Ising model on the ABC-stacked triangular lattice, with J₁, J₂, J₃, J₄ and J₆

The infinite ABC-stacked triangular lattice consists of the integer points (x, y, z) with x − y ≡ z mod 3, with metric R² = x² + xy + y² + 4z². Each site has a spin σ = ±1, and H = Σ J σᵢσⱼ, counting each pair once, with couplings labelled by symmetry class.

class | R² | example | pairs per site
1 | 3 | (0,0,0) to (1,1,0) | 3
2 | 5 | (0,0,0) to (1,0,1) | 3
3 | 8 | (0,0,0) to (0,2,1) | 3
4 | 9 | (0,0,0) to (3,0,0) | 3
6 | 12 | (0,0,0) to (2,2,0) | 3

Bound the ground-state energy per site, E₀, for (J₁, J₂, J₃, J₄, J₆) = (6, 1, 3, −1, 1), (4, 3, 1, −3, 1), (8, −4, −4, 4, 3), (2, 1, 1, 1, 1) and (4, −2, 3, 4, 3).

With spatial averages C = ⟨σᵢσⱼ⟩, the energy per site is E = 3J₁C₁ + 3J₂C₂ + 3J₃C₃ + 3J₄C₄ + 3J₆C₆. An inequality that holds in every state of a small cluster can be averaged over all the cluster's symmetry images. That makes it a linear constraint on these moments in any configuration, periodic or not. Below, a, b, c, … are the values on a cluster's sites, in order, and brackets give the classes of their pairs. Each step adds a constraint that the last optimum violates, and minimizes E again. The steps were picked from a wider search, with the final certificate known.

For (6, 1, 3, −1, 1), E = 18C₁ + 3C₂ + 9C₃ − 3C₄ + 3C₆. Term by term, E ≥ −36 at the moments (C₁, C₂, C₃, C₄, C₆) = (−1, −1, −1, 1, −1).
On the equilateral triangle a (2,−1,0), b (0,0,0), c (1,1,0) [all pairs in class 1], ⟨(a+b+c)²⟩ = 3 + 6C₁ ≥ 1, as the sum is odd, so L₁ = 1 + 3C₁ ≥ 0. It was −2 at the last optimum; now linear programming gives E ≥ −24 at (−1/3, −1, −1, 1, −1).
On the triangle a (0,0,0), b (2,2,0), c (0,2,1) [ac, bc in class 3; ab in 6], (a+b+c)² ≥ 1 gives L₂ = 1 + 2C₃ + C₆ ≥ 0. It was −2; now E ≥ −18 at (−1/3, −1, −1, 1, 1).
On (0,0,0), (3,0,0), (2,2,0) [bc in 1; ab in 4; ac in 6], (b+c−a)² ≥ 1 gives L₃ = 1 + C₁ − C₄ − C₆ ≥ 0. It was −4/3; now E ≥ −16 at (−1/3, −1, −1/3, 1, −1/3).
On (0,0,0), (1,1,0), (1,0,1) [ab in 1; ac, bc in 2], (a+b+c)² ≥ 1 gives L₄ = 1 + C₁ + 2C₂ ≥ 0. It was −4/3; now E ≥ −14 at (−1/3, −1/3, −1/3, 1, −1/3).
On a (0,0,0), b (1,1,0), c (−1,2,0), d (1,0,1), e (0,2,1) [ab, ac, bc, de in 1; ad, bd, be, ce in 2; ae, cd in 3], ⟨(a+b+c+d+e)²⟩ = 5 + 8C₁ + 8C₂ + 4C₃ ≥ 1, so L₅ = 1 + 2C₁ + 2C₂ + C₃ ≥ 0. It was −2/3; now E ≥ −13 at (−1/3, 0, −1/3, 1, −1/3).
On (0,0,0), (3,0,0), (1,0,1) [ac in 2; bc in 3; ab in 4], (b+c−a)² ≥ 1 gives L₆ = 1 − C₂ + C₃ − C₄ ≥ 0. It was −1/3; now E ≥ −38/3 at (−1/3, −1/9, −1/9, 1, −7/9).
On (4,−2,0), (0,0,0), (2,2,0) [all pairs in class 6], (a+b+c)² ≥ 1 gives L₇ = 1 + 3C₆ ≥ 0. It was −4/3; now E ≥ −12 at (−1/3, 0, −1/3, 2/3, −1/3).
The certificate is E + 12 = 4L₁ + (3/2)L₂ + 3L₅ + 3L₆ + (1/2)L₇, in which no term is negative. From above, a search of periodic cells suggests σ = −1 only where y + 4z ≡ 0, 1, 3, 6 mod 8 (8-site cell). Per cell 16 of 24, 12 of 24, 16 of 24, 4 of 24 and 16 of 24 pairs are antiparallel, which matches the optimum, so E₀ = −12.
Relative to the ordering energy (a uniformly random configuration’s energy minus this one’s), 12, the gap went 200%, 100%, 50%, 33%, 17%, 8.3%, 5.6%, 0, and dropping one constraint reopens it to 67% (L₁), 17% (L₂), 17% (L₅), 8.3% (L₆) or 5.6% (L₇). For general couplings the multipliers are J₁ − J₂ + J₄ on L₁, (6J₃ + 9J₄ − 3J₂)/4 on L₂, (3J₂ − 3J₄)/2 on L₅, −3J₄ on L₆ and (J₂ − 2J₃ − 3J₄ + 4J₆)/4 on L₇. Varying J₂ alone, the proof holds for −1 ≤ J₂ ≤ 3. Below −1 the structure is beaten by σ = −1 only where x + z ≡ 0 mod 2 (2-site cell), with moments (−1/3, 1/3, −1, −1/3, 1). Above 3 it is beaten by σ = −1 only where 2x + z ≡ 0, 1, 3 mod 6 (6-site cell), with moments (−1/3, −1/9, −1/9, 1, −1/3).

For (4, 3, 1, −3, 1), E = 12C₁ + 9C₂ + 3C₃ − 9C₄ + 3C₆. With L₁ to L₇, E ≥ −16 at (−1/3, −1/3, 1/3, 1, −1/3).
On the sites of L₆, (a−b+c)² ≥ 1 gives L₈ = 1 + C₂ − C₃ − C₄ ≥ 0. It was −2/3; now E ≥ −46/3 at (−1/3, −1/9, −1/9, 1, −1/3).
The certificate is E + 46/3 = (4/3)L₁ + 4L₅ + L₇ + L₈ + 8(1 − C₄). Take σ = −1 only where 2x + z ≡ 0, 1, 3 mod 6 (6-site cell). Per cell 12 of 18, 10 of 18, 10 of 18, 0 of 18 and 12 of 18 pairs are antiparallel, which matches the optimum, so E₀ = −46/3.
Relative to the ordering energy, 46/3, the gap went 4.3%, 0, and dropping one constraint reopens it to 17% (L₅), 8.7% (L₇) or 4.3% (L₈). Dropping just L₁ costs nothing. As C₃ = −1/9 − (2/9)L₁ + (1/3)L₅ − (2/3)L₈ + (2/3)(1 − C₄), any configuration within ε of E₀ has −1/9 − (2/3)ε ≤ C₃ ≤ −1/9 + (1/12)ε.

For (8, −4, −4, 4, 3), E = 24C₁ − 12C₂ − 12C₃ + 12C₄ + 9C₆. With L₁ to L₈, E ≥ −47 at (−1/3, 1, 1, −1, −1/3).
On the sites of L₆, (a+b−c)² ≥ 1 gives L₉ = 1 − C₂ − C₃ + C₄ ≥ 0. It was −2; now E ≥ −23 at (−1/3, 1, 1, 1, −1/3).
On a (1,−2,0), b (2,−1,0), c (0,0,0), d (3,0,0), e (1,1,0), f (−1,2,0), g (1,0,1) [ab, ac, bc, bd, be, ce, cf, de, ef in 1; bg, cg, eg in 2; ag, dg, fg in 3; ae, bf, cd in 4; ad, af, df in 6], ⟨(a+b+c+d+e+f−g)²⟩ = 7 + 18C₁ − 6C₂ − 6C₃ + 6C₄ + 6C₆ ≥ 1, so L₁₀ = 1 + 3C₁ − C₂ − C₃ + C₄ + C₆ ≥ 0. It was −4/3; now E ≥ −37/3 at (1/9, 1, 1, 1, −1/3).
The certificate is E + 37/3 = (1/3)L₇ + 4L₉ + 8L₁₀. Take σ = −1 only where y ≡ 0, 1, 2 mod 6 (6-site cell). Per cell 8 of 18, 4 of 18, 8 of 18, 12 of 18 and 12 of 18 pairs are antiparallel, and the moments are (1/9, 5/9, 1/9, −1/3, −1/3), so E₀ = −37/3.
Relative to the ordering energy, 37/3, the gap went 281%, 86%, 0, and dropping one constraint reopens it to 5.4% (L₇), 65% (L₉) or 86% (L₁₀). The simpler choice of σ = −1 only where y ≡ 0 mod 2 (2-site cell) has moments (−1/3, −1/3, 1, −1/3, 1), so the certificate's nonzero term is L₇ = 4, and it lies (1/3)·4 = 4/3 above the lower bound.

For (2, 1, 1, 1, 1), E = 6C₁ + 3C₂ + 3C₃ + 3C₄ + 3C₆. With L₁ to L₁₀, E ≥ −25/4 at (−1/12, −1/4, −1/3, −1, −1/3).
On the sites of L₆, (a+b+c)² ≥ 1 gives L₁₁ = 1 + C₂ + C₃ + C₄ ≥ 0. It was −7/12; now E ≥ −26/5 at (−1/5, −2/15, −1/3, −8/15, −1/3).
On the sites of L₁₀, ⟨(a+b+c+d+e+f+g)²⟩ = 7 + 18C₁ + 6C₂ + 6C₃ + 6C₄ + 6C₆ ≥ 1, so L₁₂ = 1 + 3C₁ + C₂ + C₃ + C₄ + C₆ ≥ 0. It was −14/15; now E ≥ −10/3 at (1/9, −5/9, −1/9, −1/3, −1/3).
The certificate is E + 10/3 = (1/3)L₇ + L₁₁ + 2L₁₂. Take σ = −1 only where 2x − y + z ≡ 0, 1, 2 mod 6 (6-site cell). Per cell 8 of 18, 14 of 18, 10 of 18, 12 of 18 and 12 of 18 pairs are antiparallel, which matches the optimum, so E₀ = −10/3.
Relative to the ordering energy, 10/3, the gap went 88%, 56%, 0, and dropping one constraint reopens it to 20% (L₇), 32% (L₁₁) or 56% (L₁₂). For general couplings the multipliers are (3J₂ − 6J₃ + 3J₄)/2 on L₄, 3J₃ − 3J₄ on L₅, (J₂ + 2J₃ + 6J₆ − 2J₁ − 3J₄)/6 on L₇, (J₂ + 2J₃ + 3J₄ − 2J₁)/2 on L₁₁ and (2J₁ − J₂ − 2J₃ + 3J₄)/2 on L₁₂. Varying J₂ alone, the proof holds for 1 ≤ J₂ ≤ 5. Above 5 the structure is beaten by σ = −1 only where x + 2y + z ≡ 0, 1 mod 4 (4-site cell), with moments (1/3, −2/3, 0, −1/3, −1/3).

For (4, −2, 3, 4, 3), E = 12C₁ − 6C₂ + 9C₃ + 12C₄ + 9C₆. With L₁ to L₁₂, E ≥ −22 at (−1/3, 1, −1, −1, 1).
On (0,0,0), (3,0,0), (0,3,0) [all pairs in class 4], (a+b+c)² ≥ 1 gives L₁₃ = 1 + 3C₄ ≥ 0. It was −2; now E ≥ −15 at (−1/3, 2/3, −2/3, −1/3, 1/3).
On the sites of L₄, (a+b−c)² ≥ 1 gives L₁₄ = 1 + C₁ − 2C₂ ≥ 0. It was −2/3; now E ≥ −55/4 at (−1/6, 5/12, −5/12, −1/3, −1/6).
On the centred hexagon a (2,−1,0), b (0,0,0), c (3,0,0), d (1,1,0), e (−1,2,0), f (2,2,0), g (0,3,0) [ab, ac, ad, bd, be, cd, cf, de, df, dg, eg, fg in 1; ae, af, bc, bg, cg, ef in 4; ag, bf, ce in 6], ⟨(a+b+c+d+e+f+g)²⟩ = 7 + 24C₁ + 12C₄ + 6C₆ ≥ 1, so L₁₅ = 1 + 4C₁ + 2C₄ + C₆ ≥ 0. It was −1/2; now E ≥ −13 at (0, 1/2, −1/3, −1/3, −1/3).
On a (2,−1,0), b (0,0,0), c (2,2,0), d (1,0,1), e (0,2,1) [ab, de in 1; ad, bd in 2; be, ce in 3; ac in 4; ae, cd in a further class 5, with R² = 11; bc in 6], ⟨(a+b+c−d+e)²⟩ = 5 − 4C₂ + 4C₃ + 2C₄ + 2C₆ ≥ 1, so L₁₆ = 2 − 2C₂ + 2C₃ + C₄ + C₆ ≥ 0. It was −1/3; now E ≥ −12 at (0, 1/3, −1/3, −1/3, −1/3).
The certificate is E + 12 = (3/2)L₂ + (1/2)L₇ + L₁₃ + 3L₁₅ + 3L₁₆. Take σ = −1 only where 4x + y + 4z ≡ 0, 1, 3, 6 mod 8 (8-site cell). Per cell 12 of 24, 8 of 24, 16 of 24, 16 of 24 and 16 of 24 pairs are antiparallel, which matches the optimum, so E₀ = −12.
Relative to the ordering energy, 12, the gap went 83%, 25%, 15%, 8.3%, 0, and dropping one constraint reopens it to 4.2% (L₂), 5.6% (L₇), 13% (L₁₃), 11% (L₁₅) or 8.3% (L₁₆). For general couplings the multipliers are (3J₂ + 3J₃)/2 on L₂, (4J₆ − J₁ − 2J₃)/4 on L₇, (J₂ + 2J₄ − J₁)/2 on L₁₃, 3J₁/4 on L₁₅ and −3J₂/2 on L₁₆. Varying J₂ alone, the proof holds for −3 ≤ J₂ ≤ 0. Below −3 the structure is beaten by σ = −1 only where x − 3y − z ≡ 0, 1, 3, 6 mod 8 (8-site cell), with moments (0, 1/2, −1/6, −1/3, −1/3).

The searches whose results were kept took 1 s.